Barta's bound for the XXZ model on an 11-site fragment of the triangular lattice

For 11 spins 1/2, H = Σ (−SᵢˣSⱼˣ − SᵢʸSⱼʸ + SᵢᶻSⱼᶻ) over 16 bonds: 1–2, 1–3, 2–3, 3–5, 3–6, 4–5, 4–8, 4–9, 5–6, 5–9, 6–7, 6–10, 7–10, 7–11, 8–9, 10–11. Bound the lowest energy E with total Sᶻ = 1/2, and the step from E to the lowest energy with Sᶻ = 3/2.

Bounds are rounded outwards (lower ones down, upper ones up) unless marked “about”. Errors and the step's range come from the printed bounds.

Every exchange element is −1/2, though the graph has odd loops, so E ≥ min Hψ/ψ for any ψ > 0 on the 462 configurations with 5 spins down. If a counts antiparallel bonds, ψ = 1 has Hψ/ψ = 4 − a. As a is at most 12 and averages 16×2×5×6/(11×10) = 96/11, −8 ≤ E ≤ −4.727.

Take ψ = tᵃ with t = 1.25. Exchanging an antiparallel bond's spins adds −½t^(the change in a) to the diagonal energy. The worst configuration at each a:
a | configurations | down spins of the worst | Hψ/ψ
12 | 9 | {1,5,6,8,11} | −2 − ½(1 + 8t⁻¹ + 3t⁻²) ≥ −6.660
11 | 56 | {1,5,6,7,8} | −1.5 − ½(2t + 3 + 4t⁻¹ + 2t⁻²) ≥ −6.490
10 | 121 | {3,5,6,8,11} | −1 − ½(2t² + 4t + 4t⁻¹) ≥ −6.663
9 | 96 | {3,5,6,7,8} | −0.5 − ½(t³ + 2t² + 3t + 1 + 2t⁻¹) ≥ −6.215
8 | 70 | {3…7} | −½(2t³ + 2t² + 2t + 2) ≥ −5.766
7 | 56 | {1,3,4,5,6} | 0.5 − ½(3t³ + t² + t + 2) ≥ −4.836
6 | 25 | {1,2,3,8,11} | 1 − ½(2t⁴ + 4t) ≥ −3.942
5 | 16 | {4,7,8,9,11} | 1.5 − ½(3t³ + t + 1) ≥ −2.555
4 | 13 | {1,2,3,5,6} | 2 − ½(4t³) ≥ −1.907
So E ≥ −6.663. Raising t worsens the row a = 10, and lowering it a = 12. Numerically, those values of a hold 32% and 15% of the true state's weight.

For comparison, H is half the sum of the stars of 2, 3 and 4 bonds around every site, with the minima −(2 + 2)/4, −(3 + 2)/4 and −(4 + 2)/4, so E ≥ ½(−4×1 − 4×1.25 − 3×1.5) = −6.75.

The eigenvector certifies −5.97769 ≤ E ≤ −5.97768. Barta's and Rayleigh's bounds, each optimized, with parameters counted after symmetry and errors relative to that upper end:
  tᵃ (1 parameter): −6.662 (11%) and −5.766 (3.5%)
  a factor per bond and site (11 parameters): −6.248 (4.5%) and −5.903 (1.2%)
  + pairs at distance 2 (15 parameters): −6.051 (1.2%) and −5.9763 (0.023%)
  + all pairs (17 parameters): −6.049 (1.2%) and −5.9763 (0.023%)
Rayleigh's best t is about 1.495, and at its unrounded value Barta's bound is about −8.1.

With 4 spins down, such functions give [−5.426, −5.3456]. So by them alone the step lies between −5.426 + 5.9763 = 0.5503 and −5.3456 + 6.049 = 0.7034. That sector's eigenvector certifies [−5.34729, −5.34728], and the two eigenvectors narrow the difference to [0.63039, 0.63041].